One electron in He₂H₂⁵⁺, with neighbouring nuclei 0.5 bohr apart

Nuclei of charges 1, 2, 1 and 2 are fixed in order round a rhombus of side 0.5 bohr, starting at a 120° corner. In atomic units and in the continuum, an electron has h = −∇²/2 − Σ Zₖ/rₖ. Bound its lowest level E.

Final and intermediate bounds are rounded outwards (lower ones down, upper ones up), with their coefficients and those of P rounded in the safe direction and distances between nuclei down. Gaps come from the printed bounds.

1. The united atom. With kinetic shares 1/6, 1/3, 1/6, 1/3, h is an average of atoms of charge 6, so E ≥ −6²/2 = −18.

2. One function on each nucleus. With K = (κ² − ∇²)/2, each 1/rₖ is K/κ on e^(−κrₖ) and at most K/(2κ) on its K-orthogonal complement (Coulomb Sturmians). In K's inner product their normalized overlap is S = (1 + κd)e^(−κd) at distance d. So h's nth level is at least −κ²/2 if Σ Zₖ + λₙ ≤ 2κ, where λₙ is the nth largest eigenvalue of SₖₗZₗ.
At κ = 4.44, S is at most 0.3498 (d = 0.5) and 0.1037 (d = 0.5√3), and λ₁ is at most the largest row sum with the weights 0.93, 1, 0.93, 1:
nuclei 1 and 3: 1 + (4.93·0.3498)/0.93 ≤ 2.855
nuclei 2 and 4: 2 + 1.86·0.3498 + 2·0.1037 ≤ 2.859
As 6 + 2.859 ≤ 2·4.44, E ≥ −4.44²/2 ≥ −9.857.

3. Sharing between pairs of nuclei. Take a charge 1 from each end of 1–3 and a charge 2 from each end of 2–4, and share the kinetic energy in proportion to charge. That makes h an average of diatomics h′ with charges 3 and 3. Rounding a length down only lowers the lowest level of h′ (Lieb and Simon). Let R be a diatomic's length, and r₁ and r₂ the distances to its ends. Put ξ = (r₁ + r₂)/R, η = (r₂ − r₁)/R, x = η² and ψ = (ξ + c)^σ·e^(−pξ)P(x), with σ = 6R/(2p) − 1. Then h′ψ/ψ + 2p²/R² = (GP/P − f)/(2r₁r₂), where y = 1/(ξ + c),
f = σ[2pc + σ + 1 − 2(p(c² − 1) + cσ)y + (σ − 1)(c² − 1)y²] and GP = (1 − x)(p²P − 2P′ − 4xP″) + 4xP′.
By Barta's inequality, P > 0 and GP ≥ P·max f prove that h′ is at least −2p²/R². P comes from the power series, and a polynomial is nonnegative on [0, 1] if its coefficients' running sums are.
R = 0.5, p = 1.19: σ = 3/2.38 − 1 ≈ 0.26050, and c = 0.9 gives f ≤ 0.887 − 0.004y + 0.037y² ≤ 0.896 for 0 < y ≤ 1/1.9. P = 1 + 0.26x + 0.02x² has GP − 0.896P = 0.0001 + 0.039126x + 0.042216x² − 0.028322x³, with running sums 0.0001, 0.039226, 0.081442, 0.05312. So h′ ≥ −2·1.19²/0.5² ≥ −11.329.
R = 0.866, p = 1.82: σ = 5.196/3.64 − 1 ≈ 0.42747, and c = 0.9 gives f ≤ 2.011 − 0.033y + 0.047y² ≤ 2.011 for 0 < y ≤ 1/1.9. P = 1 + 0.6507x + 0.1198x² has GP − 2.011P = 0.00102098x + 0.39652904x² − 0.39682552x³, with running sums 0, 0.00102098, 0.39755002, 0.0007245. So h′ ≥ −2·1.82²/0.866² ≥ −8.834.
Hence E ≥ −(1/3)·11.329 − (2/3)·8.834 ≥ −9.666.

4. A trial state. Put (3 + 3s + s²)e^(−s) at the centre of charge, with s = 5.2r. Its kinetic energy is (3/22)·5.2², and its potential is 5.2·v(s), with v = 1/s − (1/s + 148/99 + 98s/99 + 4s²/11 + 2s³/27 + 2s⁴/297)e^(−2s).
Charge 2 at distance 0.25: s = 1.3 and v ≥ 0.44632.
Charge 4 at distance 0.5√(3/4): s ≤ 2.2517 and v ≥ 0.36627.
So E ≤ (3/22)·5.2² − 5.2·(2·0.44632 + 4·0.36627) ≤ −8.572.

Result: −9.666 ≤ E ≤ −8.572. Relative to the trial state's total binding, 8.572, the gaps are 110% (united atom), 15.0% (Sturmians) and 12.8% (pairs of nuclei). A Gaussian basis gives −8.870 (uncertified), 0.796 above the lower bound and 0.298 below the upper. The nuclei repel by 9/0.5 + 4/(0.5√3) ≥ 22.618, so the total is at least 12.952, above the −2 of separated nuclei.

Second case. Nuclei of charges 1, 2, 1 and 2 are fixed in order round a rhombus of side 1.2 bohr, starting at a 120° corner.

1. The united atom. As in the last case.

2. One function on each nucleus.
At κ = 4.02, S is at most 0.0468 (d = 1.2) and 0.0022 (d = 1.2√3), and λ₁ is at most the largest row sum with the weights 0.19, 1, 0.19, 1:
nuclei 1 and 3: 1 + (4.19·0.0468)/0.19 ≤ 2.033
nuclei 2 and 4: 2 + 0.38·0.0468 + 2·0.0022 ≤ 2.023
As 6 + 2.033 ≤ 2·4.02, E ≥ −4.02²/2 ≥ −8.081.

3. Sharing between pairs of nuclei. Take a charge 1 from each end of 1–3 and a charge 2 from each end of 2–4, and share the kinetic energy in proportion to charge. That makes h an average of diatomics h′ with charges 3 and 3. Rounding a length down only lowers the lowest level of h′ (Lieb and Simon).
R = 1.2, p = 2.33: σ = 7.2/4.66 − 1 ≈ 0.54506, and c = 0.89 gives f ≤ 3.103 + 0.052y² ≤ 3.118 for 0 < y ≤ 1/1.89. P = 1 + 1.155x + 0.347x² + 0.049x³ has GP − 3.118P = 0.0009 + 0.0061895x + 0.0015028x² + 0.2874058x³ − 0.2660161x⁴, with running sums 0.0009, 0.0070895, 0.0085923, 0.2959981, 0.029982. So h′ ≥ −2·2.33²/1.2² ≥ −7.541.
R = 2.07, p = 3.61: σ = 12.42/7.22 − 1 ≈ 0.72022, and c = 0.9 gives f ≤ 5.919 + 0.055y + 0.039y² ≤ 5.959 for 0 < y ≤ 1/1.9. P = 1 + 3.53x + 2.76x² + 0.95x³ + 0.19x⁴ has GP − 5.959P = 0.0131 − 0.004057x + 0.218443x² + 0.010849x³ + 2.643394x⁴ − 2.476099x⁵, with running sums 0.0131, 0.009043, 0.227486, 0.238335, 2.881729, 0.40563. So h′ ≥ −2·3.61²/2.07² ≥ −6.083.
Hence E ≥ −(1/3)·7.541 − (2/3)·6.083 = −6.569.

4. A ball around each nucleus. For any vector field F, −∇² ≥ div F − F². Take F outward, of size Z(1 − x²) with x = r/a, in disjoint balls of radius a, and zero outside. In a ball that leaves the potential −W, with W ≤ Z²(1 − x²)²/2 + 2Zx/a + Σ Zₖ/(dₖ − ax), summed over the other nuclei at distances dₖ. That sum is convex, so it lies below its chord. The resulting quartic is convex for x ≥ 0.6, and below that x² − x⁴/2 ≥ 0.82x². Outside the balls the attraction is harmonic, so it peaks on a surface, where it's below W. Hence E ≥ −max W.
Nuclei 1 and 3, a = 0.48: the chord runs from 5/1.2 ≤ 4.167 to 5/0.72 ≤ 6.945, so
W ≤ 4.667 + 6.945x − x² + x⁴/2 ≤ max(4.667 + 0.6·6.945 − 0.36·0.82, 11.112) = 11.112.
Nuclei 2 and 4, a = 0.72: the chord runs from 2/1.2 + 2/2.078 ≤ 2.630 to 2/0.48 + 2/1.358 ≤ 5.640, so
W ≤ 4.63 + 8.566x − 4x² + 2x⁴ ≤ max(4.63 + 0.6·8.566 − 0.36·3.28, 11.196) = 11.196.
So E ≥ −11.196.

5. A trial state. Put (3 + 3s + s²)e^(−s) at the centre of charge, with s = 3r. Its kinetic energy is (3/22)·3², and its potential is 3·v(s), with v = 1/s − (1/s + 148/99 + 98s/99 + 4s²/11 + 2s³/27 + 2s⁴/297)e^(−2s).
Charge 2 at distance 0.6: s = 1.8 and v ≥ 0.40491.
Charge 4 at distance 1.2√(3/4): s ≤ 3.1177 and v ≥ 0.29858.
So E ≤ (3/22)·3² − 3·(2·0.40491 + 4·0.29858) ≤ −4.785.

Result: −6.569 ≤ E ≤ −4.785. Relative to the trial state's total binding, 4.785, the gaps are 276% (united atom), 68.9% (Sturmians), 37.3% (pairs of nuclei) and 134% (balls). A Gaussian basis gives −5.169 (uncertified). The nuclei repel by 9/1.2 + 4/(1.2√3) ≥ 9.424, so the total is at least 2.855, above the −2 of separated nuclei.

Third case. Nuclei of charges 1, 2, 1 and 2 are fixed in order round a rhombus of side 2 bohr, starting at a 120° corner.

1. The united atom. As in the last case.

2. One function on each nucleus.
At κ = 4.01, S is at most 0.0030 (d = 2) and 0.0001 (d = 2√3), and λ₁ is at most the largest row sum with the weights 0.012, 1, 0.012, 1:
nuclei 1 and 3: 1 + (4.012·0.0030)/0.012 = 2.003
nuclei 2 and 4: 2 + 0.024·0.0030 + 2·0.0001 ≤ 2.001
As 6 + 2.003 ≤ 2·4.01, E ≥ −4.01²/2 ≥ −8.041.

3. A ball around each nucleus.
Nuclei 1 and 3, a = 0.8: the chord runs from 5/2 = 2.5 to 5/1.2 ≤ 4.167, so
W ≤ 3 + 4.167x − x² + x⁴/2 ≤ max(3 + 0.6·4.167 − 0.36·0.82, 6.667) = 6.667.
Nuclei 2 and 4, a = 1.2: the chord runs from 2/2 + 2/3.464 ≤ 1.578 to 2/0.8 + 2/2.264 ≤ 3.384, so
W ≤ 3.578 + 5.140x − 4x² + 2x⁴ ≤ max(3.578 + 0.6·5.140 − 0.36·3.28, 6.718) = 6.718.
So E ≥ −6.718.

4. A trial state. Put e^(−s) at nucleus 2, with s = 2r. Its kinetic energy is (1/2)·2², and its potential is 2·v(s), with v = 1/s − (1/s + 1)e^(−2s).
Charge 2 at the centre: v = 1.
Charge 2 at distance 2: s = 4 and v ≥ 0.24958.
Charge 2 at distance 2√3: s ≤ 6.9283 and v ≥ 0.14433.
So E ≤ (1/2)·2² − 2·(2 + 2·0.24958 + 2·0.14433) ≤ −3.575.

Result: −6.718 ≤ E ≤ −3.575. Relative to the trial state's total binding, 3.575, the gaps are 403% (united atom), 125% (Sturmians) and 87.9% (balls). A Gaussian basis gives −3.717 (uncertified). The nuclei repel by 9/2 + 4/(2√3) ≥ 5.654, so the total is at least −1.064, above the −2 of separated nuclei.